29 free fermions in a polyomino of 15 squares

· · · A B
C D E F G
H I J K L
M N O · ·

A to O are unit squares. Spinless fermions fill the lowest 29 levels λₙ of the continuum −∇² in their union, which has hard walls. Bound each level and the total energy. Which level is sin πx sin πy?

Bounds are rounded outwards (lower ones down, upper ones up). Gaps and percentages come from the printed bounds.

With area 15, the Li–Yau bound on the sum is 2π×29²/15 ≥ 352.2. Cutting the region into rectangles, and freeing each side that isn't entirely wall, lowers every level. A rectangle's levels are π² times the sum of (half-waves/length)² along x and y:

piece | size | hard on | levels/π²
ABFGKL | 2×3 | right, bottom, top | (1/4)² + (1/3)² = 25/144; (1/4)² + (2/3)² = 73/144; (3/4)² + (1/3)² = 97/144; (3/4)² + (2/3)² = 145/144; (1/4)² + 1 = 17/16; (3/4)² + 1 = 25/16; (5/4)² + (1/3)² = 241/144; (1/4)² + (4/3)² = 265/144; (5/4)² + (2/3)² = 289/144; (3/4)² + (4/3)² = 337/144; (5/4)² + 1 = 41/16; too high: (1/4)² + (5/3)² = 409/144
CDEHIJMNO | 3×3 | left, bottom, top | (1/6)² + (1/3)² = 5/36; (1/2)² + (1/3)² = 13/36; (1/6)² + (2/3)² = 17/36; (1/2)² + (2/3)² = 25/36; (5/6)² + (1/3)² = 29/36; (1/6)² + 1 = 37/36; (5/6)² + (2/3)² = 41/36; (1/2)² + 1 = 5/4; (7/6)² + (1/3)² = 53/36; (5/6)² + 1 = 61/36; (1/6)² + (4/3)² = 65/36; (7/6)² + (2/3)² = 65/36; (1/2)² + (4/3)² = 73/36; (7/6)² + 1 = 85/36; (3/2)² + (1/3)² = 85/36; (5/6)² + (4/3)² = 89/36; (3/2)² + (2/3)² = 97/36; (1/6)² + (5/3)² = 101/36; too high: (1/2)² + (5/3)² = 109/36

Hard partitions raise every level:

piece | size | levels/π²
ABFGKL | 2×3 | (1/2)² + (1/3)² = 13/36; (1/2)² + (2/3)² = 25/36; 1 + (1/3)² = 10/9; (1/2)² + 1 = 5/4; 1 + (2/3)² = 13/9; 1 + 1 = 2; (1/2)² + (4/3)² = 73/36; (3/2)² + (1/3)² = 85/36; (3/2)² + (2/3)² = 97/36; 1 + (4/3)² = 25/9; (1/2)² + (5/3)² = 109/36; too high: (3/2)² + 1 = 13/4
CDEHIJMNO | 3×3 | (1/3)² + (1/3)² = 2/9; (1/3)² + (2/3)² = 5/9; (2/3)² + (1/3)² = 5/9; (2/3)² + (2/3)² = 8/9; (1/3)² + 1 = 10/9; 1 + (1/3)² = 10/9; (2/3)² + 1 = 13/9; 1 + (2/3)² = 13/9; (1/3)² + (4/3)² = 17/9; (4/3)² + (1/3)² = 17/9; 1 + 1 = 2; (2/3)² + (4/3)² = 20/9; (4/3)² + (2/3)² = 20/9; 1 + (4/3)² = 25/9; (4/3)² + 1 = 25/9; (1/3)² + (5/3)² = 26/9; (5/3)² + (1/3)² = 26/9; (2/3)² + (5/3)² = 29/9; (5/3)² + (2/3)² = 29/9; too high: (4/3)² + (4/3)² = 32/9

Crouzeix–Raviart levels μₙ on triangles of diameter at most h give 1/λₙ ≤ 1/μₙ + (0.1893h)² (Liu). This proves λ₃₂ ≥ 32.3, which lets the Lehmann–Goerisch method turn 31 piecewise polynomial Ritz functions into lower bounds. Level by level, there are four lower bounds and two upper ones:

n | ≥ cut | ≥ enclosing 5×4 box | ≥ Liu | ≥ Lehmann | ≤ Ritz | ≤ partitioned
1 | 1.37 | 1.01 | 1.84 | 1.85168 | 1.85169 | 2.20
2 | 1.71 | 2.19 | 2.82 | 2.83074 | 2.83075 | 3.57
3 | 3.56 | 2.86 | 4.61 | 4.62763 | 4.62764 | 5.49
4 | 4.66 | 4.04 | 5.39 | 5.41158 | 5.41160 | 5.49
5 | 5.00 | 4.16 | 6.44 | 6.46345 | 6.46346 | 6.86
6 | 6.64 | 5.94 | 7.49 | 7.52430 | 7.52431 | 8.78
7 | 6.85 | 6.02 | 8.87 | 8.91055 | 8.91056 | 10.97
8 | 7.95 | 6.93 | 10.04 | 10.10782 | 10.10784 | 10.97
9 | 9.93 | 7.13 | 10.90 | 10.95566 | 10.95567 | 10.97
10 | 10.14 | 8.78 | 11.66 | 11.72602 | 11.72603 | 12.34
11 | 10.48 | 9.10 | 12.85 | 12.93009 | 12.93010 | 14.26
12 | 11.24 | 10.26 | 13.19 | 13.26478 | 13.26480 | 14.26
13 | 12.33 | 10.48 | 14.16 | 14.23891 | 14.23893 | 14.26
14 | 14.53 | 11.44 | 16.18 | 16.31471 | 16.31474 | 18.65
15 | 15.42 | 11.86 | 16.64 | 16.74820 | 16.74822 | 18.65
16 | 16.51 | 12.33 | 18.32 | 18.48872 | 18.48875 | 19.74
17 | 16.72 | 13.42 | 19.36 | 19.54431 | 19.54435 | 19.74
18 | 17.82 | 14.82 | 19.60 | 19.73920 | 19.73921 | 20.02
19 | 17.82 | 15.42 | 19.82 | 20.00851 | 20.00855 | 21.94
20 | 18.16 | 15.81 | 21.13 | 21.33649 | 21.33658 | 21.94
21 | 19.80 | 16.18 | 21.80 | 22.00547 | 22.00554 | 23.31
22 | 20.01 | 16.67 | 23.04 | 23.27813 | 23.27828 | 26.60
23 | 23.09 | 17.00 | 24.48 | 24.74024 | 24.74051 | 27.42
24 | 23.30 | 18.97 | 25.82 | 26.10950 | 26.10987 | 27.42
25 | 23.30 | 19.73 | 27.04 | 27.31467 | 27.31548 | 27.42
26 | 24.39 | 19.76 | 27.09 | 27.42805 | 27.42850 | 28.52
27 | 25.29 | 19.96 | 28.08 | 28.46093 | 28.46135 | 28.52
28 | 26.59 | 21.73 | 28.83 | 29.15730 | 29.15889 | 29.89
29 | 27.68 | 21.81 | 29.16 | 29.55153 | 29.55253 | 31.81

Below, bracketing sums the cut and partitioned columns, and the finer Liu row and the last row sum theirs. The other rows are separate runs. Rows with a polynomial degree use Lehmann–Goerisch and Ritz, on meshes that are plain or graded towards the re-entrant corners. Liu's totals are compared with the last upper bound.

method | size | total ≥ | total ≤ | gap/upper | time
bracketing | 2 and 2 pieces | 422 | 513 | 18% | –
Liu, h = 0.35 | 684 edges | 422.2 | – | 12% | 0.1 s
Liu, h = 0.088 | 11376 edges | 476.6 | – | 0.93% | 3.4 s
degree 2 | 205 functions | no bound, as Ritz value 31 is 33.43 | 500.7 | – | 30 ms
degree 3 | 487 functions | 473.4 | 482.2 | 1.8% | 80 ms
degree 3, graded | 691 functions | 475.5 | 482.0 | 1.3% | 0.1 s
degree 5, graded | 2571 functions | 481.0691 | 481.0748 | 0.0012% | 0.4 s

The function sin πx sin πy vanishes on every grid line, so 2π² = 19.739… is an exact level. Only the enclosure of λ₁₈ contains it, so it is that level, and simple. It has 15 nodal domains, where Courant's theorem allows 18.